Gap of an XYZ ferromagnet at its factorizing field on the kagome lattice

Spins ½ sit on the kagome lattice (each site has 4 neighbours). H sums a term h over the bonds: P + (1/2)Q, where P projects on |↑↑⟩ − 2|↓↓⟩ and Q on the singlet. Bound the least nonzero level Δ in the limit of large tori.

All bounds are rounded outwards (lower ones down, upper ones up). The percentage width comes from the printed bounds.

In Pauli matrices, h = 3/8 − (13/40)XX′ + (3/40)YY′ + (1/8)ZZ′ − (3/20)(Z + Z′). The two uniform products of |↑⟩ ± (√2/2)|↓⟩ have zero energy, and overlap by 1/3 per site.

Upper bounds. Call one ground state's spin 0 and the orthogonal spin 1. Then h gives 01 the energy 13/20 and 11 the energy 1/5, with amplitude 3/20 for 01 ↔ 10 and −√2/5 for 01 ↔ 11. Waves of a few flips become orthogonal to both ground states on large tori. One flip spread evenly over all sites costs 4 × 4/5 = 16/5. The normalized uniform waves of one flip and two on bonds have the matrix [[16/5,−4/5], [−4/5,22/5]], whose lowest level gives Δ ≤ 2.81. The best one-flip Bloch wave found gives Δ ≤ 2.31. Bloch waves of all configurations within 1 move of one flip (9 per cell, 0.04 s) give 2.21, and 95.0% of the best one's weight is on single flips. Allowing up to 5 moves gains nothing in the first 3 digits.

Lower bounds come from H² ≥ γH. In H², products of disjoint bonds are ≥ 0, and adjacent ones obey {h,h′} ≥ −c(h + h′), with c set by the worse parity sector of three spins:
on ↓↑↑, ↑↓↑, ↑↑↓, ↓↓↓: h + h′ = [[9,−5,0,−8], [−5,10,−5,0], [0,−5,9,−8], [−8,0,−8,32]]/20, {h,h′} = [[40,−45,89,−168], [−45,50,−45,80], [89,−45,40,−168], [−168,80,−168,512]]/400, c = 49/180
Also (1/2)h ≤ h² ≤ h. So each bond is left with γ = 1/2 − 6 × 49/180 ≈ −1.1, which proves nothing.

Knabe's argument squares the star of bonds at each site, which counts each adjacent pair once and each h² twice. The star of 4 has gap ≥ 0.541 (a root of 400x⁴ − 2760x³ + 6257x² − 5346x + 1464). Then each bond is left with γ = 0.541 + 0.541 − 1, and Δ ≥ 0.082.
The triangles of bonds have gap 19/20. Square each instead, correct the count of h², and pay c for the adjacent pairs left over. Then each bond is left with γ = 1 × 0.95 − 4 × 49/180 ≈ −0.14, which proves nothing.

A semidefinite program instead splits H² − γH, sharing out its nearby products and each P and Q among clusters so that every cluster's operator is ≥ 0:
clusters added | shapes so far | unknown weights | Δ ≥ | seconds
three connected sites | 2 | 4 | fails (≈ −0.0056) | 0.02
a site with its neighbours and all their mutual bonds | 3 | 13 | 0.687 | 0.07
loops of 3 and 6 sites | 4 | 18 | 0.722 | 0.1
all connected sets of 4 | 7 | 40 | 0.751 | 0.2
all connected sets of 5 | 15 | 137 | 1.03 | 0.4
two loops with a common bond, up to 7 sites | 16 | 163 | 1.41 | 0.7
Without the products of disjoint bonds, the last row would give 0.621.

So 1.41 ≤ Δ ≤ 2.21, a width of 36% of the upper bound.